The 5dδ level of NBe¹⁰⁺ at R = 0.8 bohr

An electron in ℝ³ has H = −½Δ − 7/r_A − 4/r_B in atomic units, with A and B fixed 0.8 apart. In ξ = (r_A+r_B)/0.8 and η = (r_B−r_A)/0.8, 5dδ has axial angular momentum m = 2, 2 nodes in ξ and no node in η. We enclose the 5dδ eigenvalue E.

Bounds are rounded outwards (lower ones down, upper ones up). Gaps and percentages come from the printed numbers, unless stated otherwise.

At R = 0 the level is the 5d state of charge 11, at −121/50. At large R, 5dδ becomes A's n = 5 parabolic state with n₁ = 2, n₂ = 0, at −49/50.

With E = −(25/8)p², 2r_Ar_B(H−E) splits into
X = −∂(ξ²−1)∂ + 4/(ξ²−1) + p²(ξ²−1) − 8.8ξ on ξ > 1 and Y = −∂(1−η²)∂ + 4/(1−η²) + p²(1−η²) − 2.4η on |η| < 1.
Let α be X's third eigenvalue, and β Y's lowest. Both grow with p, and they cancel at the p of 5dδ. So any p and λ with α ≥ λ ≥ −β prove E ≥ −(25/8)p², and the reverse inequalities prove the reverse.

For a lower bound take p = 0.92 and λ = −5, and put ν = 8.8/2p = 110/23 and x = 1.84(ξ−1). Expand in Laguerre functions, f = x e^(−x/2) Σ cₖLₖ⁽²⁾(x), whose squared norms go as the binomials C(k+2,2). X is the diagonal 3.68(k+3/2) − ν(ν−1) − 8.8, plus D†D with D = x d/dx + x/2 − 87/23, minus 3.68/(x+3.68). D†D is a sum of squares that link neighbouring k. The last term is −1 plus more squares, since f²x/(x+3.68) is the minimum of (f−d)² + xd²/3.68 over a second series d with coefficients dₖ. Dropping the squares that reach k ≥ 5 can only lower X + 5. It leaves a diagonal tail ≥ 1.02 and this form, exact in the proof and rounded here:
−17.37c₀² − 41.07c₁² − 60.06c₂² − 63.31c₃² − 39.76c₄² + (2.783c₀ + 3c₁)² + 3(1.783c₁ + 4c₂)² + 6(0.7826c₂ + 5c₃)² + 10(−0.2174c₃ + 6c₄)² + (c₀ − d₀)² + 3(c₁ − d₁)² + 6(c₂ − d₂)² + 10(c₃ − d₃)² + 15(c₄ − d₄)² + 0.8152(d₀ − d₁)² + 3.261(d₁ − d₂)² + 8.152(d₂ − d₃)² + 16.30(d₃ − d₄)².
Gaussian elimination, here and below on the exact form, gives the pivots 1.82 (d₀), −9.18 (c₀), 6.73 (d₁), −13.7 (c₁), 16.0 (d₂), 26.5 (c₂), 29.6 (d₃), 75.1 (c₃), 22.2 (d₄), 322 (c₄). Each negative one counts an eigenvalue under λ, and with 2 negative pivots, α ≥ −5.

On series Σ (2l+1)uₗPₗ⁽²⁾(η) of associated Legendre functions, Y − 5 has the form Σ C(l+2,4)[(2l+1)(l²+l−7.4)uₗ² + 2.4(l+3)(uₗ−uₗ₊₁)² + 0.8464(l+3)(l+4)(uₗ−uₗ₊₂)²/(2l+3)]. Dropping the squares that reach l ≥ 4 leaves a tail ≥ 12.6 and this symmetric 2×2 band matrix:
l | diagonal | to l+1 | to l+2 | pivot
2 | 5 | −12 | – | 5.00
3 | 173 | – | – | 144
With no negative pivot, β ≥ 5 and E ≥ −(25/8)(0.92)² ≥ −2.65.

For an upper bound keep every square, but set the coefficients with k ≥ 5 or l ≥ 4 to zero, which can only raise α and β. At p = 0.84, λ = −6.5 and ν = 110/21, X + 6.5 gives
−20.46c₀² − 51.30c₁² − 82.44c₂² − 103.8c₃² − 105.3c₄² + (3.238c₀ + 3c₁)² + 3(2.238c₁ + 4c₂)² + 6(1.238c₂ + 5c₃)² + 10(0.2381c₃ + 6c₄)² + 15(−0.7619c₄)² + (c₀ − d₀)² + 3(c₁ − d₁)² + 6(c₂ − d₂)² + 10(c₃ − d₃)² + 15(c₄ − d₄)² + 0.8929(d₀ − d₁)² + 3.571(d₁ − d₂)² + 8.929(d₂ − d₃)² + 17.86(d₃ − d₄)² + 31.25d₄²,
with pivots 1.89 (d₀), −9.50 (c₀), 7.07 (d₁), −16.1 (c₁), 16.9 (d₂), 20.9 (c₂), 31.0 (d₃), −9.18 (c₃), 53.9 (d₄), 296 (c₄), so α < −6.5. Y − 6.5 gives Σ C(l+2,4)[(2l+1)(l²+l−8.9)uₗ² + 2.4(l+3)(uₗ−uₗ₊₁)² + 0.7056(l+3)(l+4)(uₗ−uₗ₊₂)²/(2l+3)], which is about −3.6 at (u₂, u₃) = (12, 1). So β < 6.5 and E < −2.20.

Keeping N Laguerre and L Legendre terms, and tuning p, gives these bounds on E. The spreads are the distances between the two bounds on α, and on β, at the true p.
N | L | α spread | β spread | lower | upper | gap/(−E) | time
0 | 0 | – | – | −4.33 | none | – | 6 ms
4 | 2 | 7 | 0.7 | −2.82 | −2.22 | 27% | 7 ms
5 | 2 | 3 | 0.7 | −2.51 | −2.22 | 13% | 8 ms
6 | 4 | 5×10⁻⁵ | 0.0002 | −2.229559 | −2.229532 | 0.0012% | 10 ms
8 | 6 | 2×10⁻⁶ | 7×10⁻⁹ | −2.22953657 | −2.22953639 | 8.1×10⁻⁶% | 9 ms
The first row, with no squares, solves 14p + 4.4/p − 19.36/p² = 6.2. With long cuts but one whole group of squares omitted, the bound is −3.62 without D†D (62% too low), −2.51 without 2.4(1−η) (13% too low), −2.303 without p²(1−η²) (3.3% too low) and −2.285 without the differences of the dₖ (2.5% too low).

Uncertified, the eigenfunctions of X and Y for 5dδ have ⟨ξ⟩ = 4.143, ⟨ξ²⟩ = 27.45, ⟨η⟩ = 0.117 and ⟨η²⟩ = 0.154. So ⟨1/r_A⟩ = (5/2)(4.143 + 0.117)/(27.45 − 0.154) = 0.390, ⟨1/r_B⟩ = (5/2)(4.143 − 0.117)/(27.45 − 0.154) = 0.369. Their unrounded values give ⟨−½Δ⟩ = 1.98 and, by the virial theorem, dE/dR = 0.32.

Going through the components of 5d, cuts that reach a gap of 0.01% before rounding give:
level | ξ, η nodes | p | N | L | E
5dσ | 2, 2 | 0.94 | 6 | 6 | [−2.7707, −2.7705]
5dπ | 2, 1 | 0.88 | 6 | 5 | [−2.4264, −2.4262]
5dδ | 2, 0 | 0.84 | 6 | 4 | [−2.2296, −2.2295]
This proves 5dσ < 5dπ < 5dδ.